Weighted cluster bounds for the t–Jz model on the kagome lattice at n = 2/3

Spin-½ electrons move on an infinite two-dimensional lattice with sites A, B and C in each cell, and the operators c are projected so that no site is doubly occupied. Each cell's bonds, with the far end's cell offset in brackets, are A–B, A–C, B–C, B–A(1,0), C–A(0,1), B–C(1,−1). Each site has four bonds.

  H = Σ_bonds [−t T_ij + Jz(Sᶻ_i Sᶻ_j − (1/4) n_i n_j)],

with T_ij = Σ_σ (c†_iσ c_jσ + h.c.), n_i = n_i↑ + n_i↓ and S_i the spin at i. Here t = 1 and Jz = 0.3. There are n = 2/3 electrons per site, or 2 per cell, with any magnetization, and e is the ground-state energy per site. How well do clusters of 2 to 10 sites bound e from below?

Bounds are rounded outwards (lower ones down, upper ones up). Unless stated otherwise, gaps and percentages come from the printed numbers.

Single bonds. First write H as a sum of two-site operators h.
  6 per cell: h = −T_12 + 0.3 Sᶻ_1 Sᶻ_2 − 0.075 n_1 n_2. With N = 0 to 2 electrons the lowest levels are 0, −1 and −0.15.
A bond holds N = 4/3 on average, and the cheapest mixture has N = 1 and 2, with weights 2/3 and 1/3, so e ≥ 2 × [2/3 × (−1) + 1/3 × (−0.15)] ≥ −1.4334.

Upper bounds come from trial states. Uncorrelated sites, filled at random, have energy −1/15. A Fermi sea with one fixed spin direction on each site (a net spin of 0.33 per site) gives e ≤ −0.7291. Separate strips holding 8/9 of the bonds, in matrix-product states of bond dimension 120, give e ≤ −0.8924. A gap is the distance from a lower bound to −0.8924, relative to the energy −1/15 + 0.8924 ≈ 0.8257 gained over the uncorrelated sites.

Anderson's clusters. Averaging a ground state over the lattice's symmetries keeps its energy and gives equivalent terms equal means. All sites are equivalent. So if a cluster operator h has the same total coefficient, for each type of term, as one cell of H − μ Σ n_i, then 3e − 2μ = ⟨h⟩, which is at least the lowest level λ of h over all sectors of particle number and Sᶻ. Each bound has its own best μ, and a cluster's means refer to a mixture of the lowest states of h with the right density. The table gives the lower bound on e when each total is shared equally, and when the shares are optimized. Sites are named by position, so B10 is site B of cell (1,0).
row | sites | shape | bonds | largest sector | equal weights | optimized | gap | seconds
(a) | A00 B00 C00 | triangle | 3 | 6 | −1.4334 | −1.4334 | 66% | <0.1
(b) | A00 B00 C00 A01 | triangle, one dangling site | 4 | 12 | −1.2630 | −1.1972 | 37% | 0.1
(c) | A01 B01 C01 C10 A11 | two triangles | 6 | 30 | −1.1604 | −1.0842 | 23% | 0.2
(d) | A01 B01 C01 A02 C10 A11 | two triangles, one dangling site | 7 | 90 | −1.1842 | −1.0802 | 23% | 0.9
(e) | A01 B01 C01 A10 B10 C10 A11 | three triangles | 9 | 210 | −1.1430 | −1.0542 | 20% | 0.9
(f) | A01 B01 C01 A02 B02 C10 A11 C11 | two triangles, 6-ring | 10 | 560 | −1.1278 | −1.0697 | 21% | 2
(g) | A01 B01 C01 A02 C10 A11 B11 C11 | three triangles, one dangling site | 10 | 560 | −1.1320 | −1.0506 | 19% | 4
(h) | A01 B01 C01 A02 B02 C10 A11 B11 C11 | three triangles, 6-ring | 12 | 1680 | −1.1179 | −1.0469 | 19% | 6
(i) | A01 B01 C01 A10 B10 C10 A11 B11 C11 | four triangles | 12 | 1680 | −1.1747 | −1.0365 | 17% | 4
(j) | A01 B01 C01 A02 B02 C10 A11 B11 C11 A12 | four triangles, 6-ring | 14 | 4200 | −1.0843 | −1.0326 | 17% | 19
With equal weights (d) and (i) each lose to some smaller cluster. Optimized, (d) with 6 sites beats every equal-weight row.

Number the sites as listed, from 1. Row (b) has bonds 12 13 23 34. Its optimized weights, at μ = 1.41, round to
  h = −0.95 T_12 − 4.08(T_13 + T_23)/2 − 0.97 T_34 − 1.41 Sᶻ_1 Sᶻ_2 − 0.83(Sᶻ_1 Sᶻ_3 + Sᶻ_2 Sᶻ_3)/2 + 4.04 Sᶻ_3 Sᶻ_4 − 0.36 n_1 n_2 − 2.56(n_1 n_3 + n_2 n_3)/2 + 2.47 n_3 n_4 − 0.44(n_1 + n_2)/2 − 2.01 n_3 − 1.78 n_4.
With 0, 1, 2, … electrons the lowest levels are about 0.00, −4.69, −6.412, −6.412, −6.25. The proved minimum gives e ≥ [−6.4125 + 1.41 × 2]/3 = −1.1975. A separate certificate, not shown, has less rounded coefficients, and its own minimum over all particle numbers gives −1.1972.

Row (c) has bonds 12 13 23 24 25 45. Its optimized weights, at μ = 1.21, round to
  h = −5.54(T_12 + T_23 + T_24 + T_25)/4 − 0.46(T_13 + T_45)/2 + 2.71(Sᶻ_1 Sᶻ_2 + Sᶻ_2 Sᶻ_3 + Sᶻ_2 Sᶻ_4 + Sᶻ_2 Sᶻ_5)/4 − 0.91(Sᶻ_1 Sᶻ_3 + Sᶻ_4 Sᶻ_5)/2 − 0.36(n_1 n_2 + n_2 n_3 + n_2 n_4 + n_2 n_5)/4 − 0.09(n_1 n_3 + n_4 n_5)/2 − 1.68(n_1 + n_3 + n_4 + n_5)/4 − 1.95 n_2.
The levels are about 0.00, −4.15, −5.50, −5.674, −5.670, −4.99. The proved minimum gives e ≥ [−5.6738 + 1.21 × 2]/3 = −1.0846. A separate certificate with less rounded coefficients gives −1.0842.

Row (d) has bonds 12 13 23 25 26 34 56. Its optimized weights, at μ = 1.05, round to
  h = −1.34 T_12 − 0.31 T_13 − 1.38 T_23 − 2.54(T_25 + T_26)/2 − 0.23 T_34 − 0.2 T_56 + 0.6 Sᶻ_1 Sᶻ_2 − 0.66 Sᶻ_1 Sᶻ_3 + 0.74 Sᶻ_2 Sᶻ_3 + 1.45(Sᶻ_2 Sᶻ_5 + Sᶻ_2 Sᶻ_6)/2 + 0.3 Sᶻ_3 Sᶻ_4 − 0.63 Sᶻ_5 Sᶻ_6 − 0.07 n_1 n_2 + 0.12 n_2 n_3 − 0.06(n_2 n_5 + n_2 n_6)/2 − 0.26 n_3 n_4 − 0.18 n_5 n_6 − 0.43 n_1 − 1.96 n_2 − 0.49 n_3 + 0.18 n_4 − 0.45(n_5 + n_6)/2.
The levels are about 0.00, −4.01, −5.23, −5.343, −5.341, −5.337, −4.70. The proved minimum gives e ≥ [−5.3427 + 1.05 × 2]/3 = −1.0809. A separate certificate with less rounded coefficients gives −1.0802.

Row (i) has bonds 12 13 23 26 27 45 46 56 67 78 79 89. In its certificate, at μ = 0.89, h is the sum over rows of the coefficient times the average of the operators.
operators | equal share | mean at equal shares (uncertified) | optimized coefficient, rounded
T_ij, total −6:
  T_12, T_23, T_46, T_56, T_78, T_79 | 1/2 | 0.62 | −2.47
  T_13, T_45, T_89 | 1/4 | 0.61 | −0.12
  T_26, T_27, T_67 | 1/4 | 0.31 | −3.41
Sᶻ_i Sᶻ_j, total 1.8:
  Sᶻ_1 Sᶻ_2, Sᶻ_2 Sᶻ_3, Sᶻ_4 Sᶻ_6, Sᶻ_5 Sᶻ_6, Sᶻ_7 Sᶻ_8, Sᶻ_7 Sᶻ_9 | 1/2 | −0.07 | 2.77
  Sᶻ_1 Sᶻ_3, Sᶻ_4 Sᶻ_5, Sᶻ_8 Sᶻ_9 | 1/4 | −0.09 | −0.87
  Sᶻ_2 Sᶻ_6, Sᶻ_2 Sᶻ_7, Sᶻ_6 Sᶻ_7 | 1/4 | −0.01 | −0.1
n_i n_j, total −0.45:
  n_1 n_2, n_2 n_3, n_4 n_6, n_5 n_6, n_7 n_8, n_7 n_9 | 1/2 | 0.34 | 0.47
  n_1 n_3, n_4 n_5, n_8 n_9 | 1/4 | 0.38 | −0.05
  n_2 n_6, n_2 n_7, n_6 n_7 | 1/4 | 0.38 | −0.87
n_i, total −2.67:
  n_1, n_3, n_4, n_5, n_8, n_9 | 2/3 | 0.69 | −0.42
  n_2, n_6, n_7 | 1/3 | 0.63 | −2.25
The levels are about 0.00, −3.14, −4.48, −4.72, −4.886, −4.889, −4.891, −4.891, −4.79, −4.06. The proved minimum gives e ≥ [−4.8909 + 0.89 × 2]/3 ≥ −1.0370. A separate certificate with less rounded coefficients gives −1.0365. Equal weights let ⟨T_12⟩ exceed ⟨T_26⟩ by 0.31, and the optimum brings both to about 0.47.

Reweighting (i) gains 0.1382, or 49% of its gap at equal weights. By the unrounded bounds of separate runs, reweighting only Sᶻ_i Sᶻ_j gives 52% of that gain, only T_ij gives 37%, only n_i n_j gives 14% and only n_i gives 2%. Reweighting all but Sᶻ_i Sᶻ_j gives 86%, all but T_ij gives 79%, all but n_i n_j gives over 99% and all but n_i gives 98%.

The gap 0.1441 of (i) splits among the terms of H by the difference of their uncertified means:
term | coefficient per site | mean in the bound | in the best trial state | part of the gap
T_ij | −2 | 0.4740 | 0.4036 | 0.141
Sᶻ_i Sᶻ_j | 0.6 | −0.0478 | −0.0410 | 0.004
n_i n_j | −0.15 | 0.3983 | 0.4052 | −0.001

Result: −1.0326 ≤ e ≤ −0.8924, a gap of 17%. The lower bound comes from row (j), by a separate certificate that is not shown. The best mean-field energy found, −0.7291, is too high by 0.1633 to 0.3035.